Nucleation of superconductivity in a film in a reversing magnetic field

The linearized Ginzburg–Landau operator H = −∂²/∂x² + (−i∂/∂y − A(x))² acts in the continuum strip, with ∂ψ/∂x = 0 at x = 0 and ∂ψ/∂x = −½ψ at x = 3.5. The field B = A′ is 2 for 0 < x < 1.5, 0.5 for 1.5 < x < 2.5 and −2 for 2.5 < x < 3.5, and A(0) = 0. Enclose E, the bottom of the spectrum.

Bounds are rounded outwards (lower ones down, upper ones up), and the least values of G and the parabolas' minima are rounded down. Gaps come from the printed numbers.

Here A = 2x, ½x + 2.25 and −2x + 8.5 in turn. For ψ = e^(iky)f(x), the potential for f is (A − k)², with lowest level E(k).

From above, take f = 5x − x² on 0 < x < 3.5.
x | ∫f² | ∫f′² | ∫Af² | ∫A²f²
0 to 1.5 | 1359/80 | 39/2 | 2349/64 | 19197/224
1.5 to 2.5 | 8423/240 | 4/3 | 109967/960 | 2517209/6720
2.5 to 3.5 | 8423/240 | 4/3 | 43051/480 | 1616549/6720
The best k is ⟨A⟩ ≈ 2.76375, with energy 0.2543 + 8.0391 − 7.6383 + 0.1581 (the last from the boundary), so E ≤ 0.814.

At k = 2.8, for any continuous F, expanding ∫(f′ + Ff)² ≥ 0 bounds E(k) by the least of G = F′ − F² + (A − 2.8)².
x | F | G | least
0 to 0.25 | −3.84x | 4 − 11.2x − 10.7456x² | 0.528
0.25 to 0.5 | −0.68 − 1.12x | 6.2576 − 12.7232x + 2.7456x² | 0.582
0.5 to 0.75 | −1.36 + 0.24x | 6.2304 − 10.5472x + 3.9424x² | 0.537
0.75 to 1 | −1.81 + 0.84x | 5.4039 − 8.1592x + 3.2944x² | 0.539
1 to 1.25 | −1.97 + x | 4.9591 − 7.26x + 3x² | 0.566
1.25 to 1.5 | −1.92 + 0.96x | 5.1136 − 7.5136x + 3.0784x² | 0.531
1.5 to 1.75 | −1.56 + 0.72x | −1.4111 + 1.6964x − 0.2684x² | 0.529
1.75 to 2 | −1.21 + 0.52x | −0.6416 + 0.7084x − 0.0204x² | 0.535
2 to 2.25 | −0.89 + 0.36x | −0.1296 + 0.0908x + 0.1204x² | 0.533
2.25 to 2.5 | −0.53 + 0.2x | 0.2216 − 0.338x + 0.21x² | 0.524
2.5 to 2.75 | −1.33 + 0.52x | 31.2411 − 21.4168x + 3.7296x² | 0.550
2.75 to 3 | −1.44 + 0.56x | 30.9764 − 21.1872x + 3.6864x² | 0.533
3 to 3.25 | −1.32 + 0.52x | 31.2676 − 21.4272x + 3.7296x² | 0.552
3.25 to 3.5 | 0.24 + 0.04x | 32.4724 − 22.8192x + 3.9984x² | 0.543
The boundary terms have the right sign, as F(0) = 0 ≥ 0 and F(3.5) = 0.38 ≤ 0.5, so E(2.8) ≥ 0.524, against an uncertified estimate of 0.725.

A ranges from 0 to 3.5, and beyond those k the potential only rises. In between, E(k) − k² is a minimum of functions linear in k, so it's concave and lies above its chords. Fine step potentials bound E(k) at each node:
k | E(k) ≥ | parabola below E back to the last node (rounded) | its minimum
0 | 1.995 | – | –
1.2 | 1.143 | k² − 1.9100k + 1.9950 | 1.082 at 0.96
1.9 | 1.151 | k² − 3.0886k + 3.4093 | 1.024 at 1.54
2.5 | 0.805 | k² − 4.9767k + 6.9967 | 0.804 at 2.49
2.7 | 0.738 | k² − 5.5350k + 8.3925 | 0.738 at 2.7
2.9 | 0.726 | k² − 5.6600k + 8.7300 | 0.721 at 2.83
3.5 | 1.057 | k² − 5.8483k + 9.2762 | 0.725 at 2.92
The weakest stretch, 2.7 to 2.9, gives E ≥ 0.721.

Finite elements at k = 2.845 give E ≤ 0.72408. Adding nodes where the bound is weakest, with each E(k) bounded to five places:
nodes | weakest k | lower | gap/max abs(B) | seconds
2 | 1.88 | −1.6 | 1.2 | 0.07
4 | 1.17 | 0.62 | 0.052 | 0.1
7 | 2.83 | 0.7215 | 0.0013 | 0.2
9 | 2.84 | 0.72396 | 6.0e-5 | 0.3
With 9 nodes, the parabolas stay above the unrounded upper bound outside [2.83, 2.9], so any minimizing k lies there.

At k = 2.845, ⟨x⟩ ≈ 2.22, ⟨(A − k)²⟩ ≈ 0.354 and E″ ≈ 1.5, and the regions hold 0.1701, 0.4500 and 0.3799 of the state (uncertified).